¹¹B in the p3/2–p1/2 shell model with a Gaussian force, spin 1/2

¹¹B is modelled as three protons and four neutrons outside an inert ⁴He core, in the finite basis of the orbits 0p3/2 and 0p1/2 at ε = 0 and 3 MeV. They interact only through the force v exp(−r₁₂²/(0.8 b)²), for oscillator orbitals of length b, with v = −40, −40, 0 and 0 MeV in triplet-even, singlet-even, triplet-odd and singlet-odd states. Bound E, the lowest of the 14 levels with spin I = 1/2.

Bounds are rounded outwards (lower ones down, upper ones up). Gaps come from the printed numbers, and each set of other percentages is rounded to sum to 100%, counting any unlisted rest.

Diagonal elements of the interaction V, in MeV:
p3/2–p3/2, J = 0…3: −3.06, −1.88, −0.84, −2.53
p3/2–p1/2, J = 1, 2: −3.18, −2.53 (T = 0) and 0, −1.69 (T = 1)
p1/2–p1/2, J = 0, 1: −1.53, −2.04
Between J = 0 pairs in p3/2, p1/2, V ≈ [−3.06, −2.16; −2.16, −1.53].

Average over all determinants of protons (p3/2)³, neutrons (p3/2)⁴. Pair counts times means of the unrounded V, isospin 0 then 1, are 7.5·(−2.335) + 13.5·(−1.211) for p3/2–p3/2. With Σε = 0, this centroid, taken without regard to spin, is −33.86.

H is the sum over 21 pairs of V + (ε₁ + ε₂)/6, whose lowest eigenvalues, with their (J, T), are at least −4.295 (0, 1), −4.266 (1, 0), −2.528 (3, 0) and −2.218 (2, 1). So E ≥ 21·(−4.295) ≥ −90.20. By Sasaki's bound one pair state holds at most (7 − 1)/2 = 3 pairs, so filling the multiplets gives E ≥ 9·(−4.295) + 9·(−4.266) + 3·(−2.528) ≥ −84.64.

Minimizing ⟨H⟩ over two-body density matrices that obey necessary conditions gives a lower bound. Coupled to good angular momentum, the matrix has 15 entries, with ⟨I²⟩ = 3/4 and ⟨T²⟩ ≥ 3/4. D, Q and G require ⟨O†O⟩ ≥ 0 for O = aa, a†a† and a†a, and T1 and T2 require ⟨O†O + OO†⟩ ≥ 0 for a†a†a† and a†a†a, in blocks labelled by the rank and isospin of O. Where a row's optimum clearly violates a block not yet imposed, one is named.
conditions | blocks, largest size | E ≥ | gap | violated eigenvalue | time
D | 6, 3 | −69.96 | 1088% | G(1, 0): −1.8 | 10 ms
DQ | 12, 3 | −48.60 | 385% | G(1, 0): −1.3 | 20 ms
DG | 14, 4 | −40.62 | 122% | Q(1, 0): −0.077 | 20 ms
DQG | 20, 4 | −40.46 | 117% | T1(1/2, 1/2): −0.092 | 30 ms
+T1 | 27, 5 | −39.33 | 80% | T2(1/2, 1/2): −0.031 | 30 ms
+T2 | 36, 17 | −39.18 | 75% | – | 70 ms
From above, diagonalization (62 states, 30 ms) gives −36.90. So −39.18 ≤ E ≤ −36.90 MeV, with the lower bound from the +T2 row, whose own certificate isn't printed. Gaps to that upper bound are shares of 3.04 MeV, the trial state's gain below the centroid.

In the trial state, the DQG certificate's squares make up its gap of 3.56 MeV (G 91%, Q 9%). Of its 8 G blocks, these matter most. Listed, from unrounded values, are the lowest eigenvalue at the DQ optimum, the MeV lost if the block is dropped, its squares' value in the trial state, and the main transitions in its leading square.
block | eigenvalue | loss | value | transitions
(1, 0) | −1.29 | 4.2 | 1.33 | 67% p1/2→p3/2, 14% p1/2→p1/2, 14% p3/2→p1/2
(1, 1) | −0.27 | 0.78 | 1.54 | 51% p1/2→p3/2, 30% p3/2→p3/2, 14% p3/2→p1/2
(2, 0) | −0.57 | 0.30 | 0.36 | 72% p1/2→p3/2, 27% p3/2→p1/2

The orbits' occupations (uncertified), and the number of pairs in the fullest J = 0 isotriplet:
optimum | p3/2 | p1/2 | pairs
DQ | 5.05 | 1.95 | 6.29
DQG | 5.76 | 1.24 | 2.54
+T1 | 6.19 | 0.81 | 2.49
+T2 | 6.19 | 0.81 | 2.43
diagonalization | 5.45 | 1.55 | 2.11

With ⟨H⟩ ≤ −36.9 added, the last rung proves that the lowest state has, on average, 4.96 to 6.71 nucleons in p3/2 and 0.29 to 2.04 in p1/2. So p3/2 holds at least 0.29 fewer than the 7 of simple filling.